Proving the ground-state spin of a five-site piece of the triangular lattice as a hopping varies

The sites, with one orbital each, lie on a triangular grid:

 1   2   3
   4   5

The seven nearest-neighbour bonds are 1–2–3, 4–5, 1–4, 2–4, 2–5 and 3–5. The Hamiltonian is H = −t Σ hᵢⱼ + Σ εᵢnᵢ + U Σ nᵢ↑nᵢ↓, where hᵢⱼ = Σσ (c†ᵢσ cⱼσ + h.c.) hops along a bond. Here t = −1 and U = 4, so energies are in units of |t|. The site energy εᵢ is −3 on sites 4 and 5, and 0 elsewhere.

Let H(λ) be this Hamiltonian with the hopping on 1–4 multiplied by λ. E(S) is the finite model's lowest energy with four electrons and total spin S. Which spin is lowest at each point of 0.4 ≤ λ ≤ 1?

Lower bounds are rounded down, intervals where the spin is proved are rounded inwards, and those that contain a crossing outwards. Percentages come from the printed intervals.

Values on a grid prove nothing in between, but each E is a minimum of functions linear in λ, and so is concave. It therefore lies above the chord through any two lower bounds, between their points, and below the straight line ⟨H(λ)⟩ of any one trial state, whose slope is that state's hopping energy on the scaled bonds per unit λ. The lower bounds below come from verified Cholesky factorizations (the numbers of multiplets are 50 for S = 0 and 45 for S = 1; 0.1 s in all), and the lines from the lowest state at each point, rounded upwards.

λ | E(0) ≥ | line above E(0) | E(1) ≥ | line above E(1) | other spins ≥
0.4 | −9.4926 | −9.5583 + 0.1646λ | −9.2495 | −9.0593 − 0.4752λ | −8.0003
0.75 | −9.4787 | −9.4182 − 0.0804λ | −9.4650 | −8.8981 − 0.7557λ | −8.0682
0.77 | −9.4804 | −9.4079 − 0.094λ | −9.4803 | −8.8859 − 0.7718λ | −8.0725
1 | −9.5211 | −9.2526 − 0.2683λ | −9.6792 | −8.7222 − 0.9568λ | −8.1249

The lines above E(0) from λ = 0.4 and 0.75 meet at λ ≈ 0.5718, at a height of −9.4642. The nearest rival chord, under E(1), is at −9.3553 there and clears both ends too, so S = 0 on that whole interval. Between λ = 1 and 0.77, the chord under E(0) minus the line −8.7222 − 0.9568λ above E(1) goes from 0.1579 to −0.021464, which gives S = 1 from 1 down to 0.798. The points were chosen one at a time, each near the middle of a long stretch that was still open. Using every interval's chords and the lines from its two ends, they decide this much:

point added | proved | share of the range left open
0.4 and 1 | S = 0 on (0.4, 0.675); S = 1 on (0.827, 1) | 25%
0.75 | S = 0 on (0.4, 0.767); S = 1 on (0.774, 1) | 1.2%
0.77 | S = 0 on (0.4, 0.76997); S = 1 on (0.77036, 1) | 0.065%

The singlet and the triplet cross somewhere in 0.76997 ≤ λ ≤ 0.77036. At λ = 0.77 their lines' slopes are −0.094 and −0.7718, so raising λ favours the triplet.